40 electrons in a two-dimensional parabolic dot

N = 40 electrons have H = Σ½(pᵢ² + rᵢ²) + ΣV(rᵢⱼ) on ℝ², in oscillator units, with V = 1/r for each of 780 pair distances r. The ratio of the oscillator length to the effective Bohr radius is thus 1. E is the ground-state energy.

Bounds are rounded outwards (lower ones down, upper ones up), and the constants in the tangent bound in the safe direction. Gaps come from the printed numbers.

Filling shells gives 2 × 1 + 4 × 2 + 6 × 3 + 8 × 4 + 10 × 5 + 10 × 6 = 170 for V = 0, of which 169 is internal. Keeping fractions x of the internal kinetic energy and y of the trap leaves 169√(xy).

Tangent: convexity in r² gives 1/r ≥ 3/(2 × 3.9) − r²/(2 × 3.9³). Over 780 pairs that uses 40 × 1/3.9³ ≤ 0.67433 of the trap, so E ≥ 1 + 169√0.32567 + 1170/3.9, at least 397.44.

Pairs: give them 0.1 of the kinetic energy and 0.71 of the trap, as 0.2p²/40 + 0.71r²/80 + 1/r each. Its levels are certified to be at least 0.4028 if even and 0.4031 if odd, and the Young diagram [2²⁰] allows the most even pairs, (780 − 360)/2 = 210. So E ≥ 1 + 169√(0.9 × 0.29) + 210 × 0.4028 + 570 × 0.4031 ≥ 401.69. Giving them everything, as Hall and Post do, yields 379.21.

Onsager: centre a countercharge 40 on the centre of mass, ρ = 0, with surface density ∝ √(5.05² − ρ²). In the plane its potential is at least 30π(1 − ρ²/51.005)/5.05, and its self-energy is 480π/5.05. Spreading each electron on a sphere of radius 5.05/√120 costs at most √120/5.05. As field energy is positive, ΣV + 0.73181 × ½Σρᵢ² ≥ 1 × (447.910 − 86.768) up to rounding, so E ≥ 1 + 169√0.26819 + 361.142, at least 449.66.

From above, average the C(12, 10) determinants of least quanta at internal frequency Ω. By relative quanta q, with 1/r in units of √(πΩ/2):
q | pairs | ⟨1/r⟩ | product
0 | 45.752 | 1 | 45.752
1 | 182.338 | 1/2 | 91.169
2 | 65.329 | 1/2 | 32.665
3 | 182.493 | 3/8 | 68.435
4 | 52.797 | 3/8 | 19.799
5 | 126.019 | 5/16 | 39.381
6 | 31.234 | 5/16 | 9.761
7 | 62.493 | 35/128 | 17.088
8 | 12.361 | 35/128 | 3.380
9 | 17.338 | 63/256 | 4.267
10 | 1.846 | 63/256 | 0.454
The sum is 332.151, so the energy is 1 + 84.5(Ω + 1/Ω) + 416.290√Ω, and Ω = 0.47 gives E ≤ 505.90.

Relative to the shift 505.90 − 170, the gaps are 32% for the tangent, 31% for pairs and 17% for Onsager, so 449.66 ≤ E ≤ 505.90.

For other N:
N | free | tangent point | tangent bound | radius | Onsager | Ω | upper
20 | 60 | 3.2 | 126.89 | 4.15 | 134.36 | 0.51 | 158.14
39 | 164 | 3.85 | 381.41 | 5 | 430.57 | 0.47 | 485.12
41 | 176 | 3.95 | 413.64 | 5.1 | 469.03 | 0.46 | 526.97
80 | 480 | 4.8 | 1240.42 | 6.2 | 1479.45 | 0.42 | 1610.40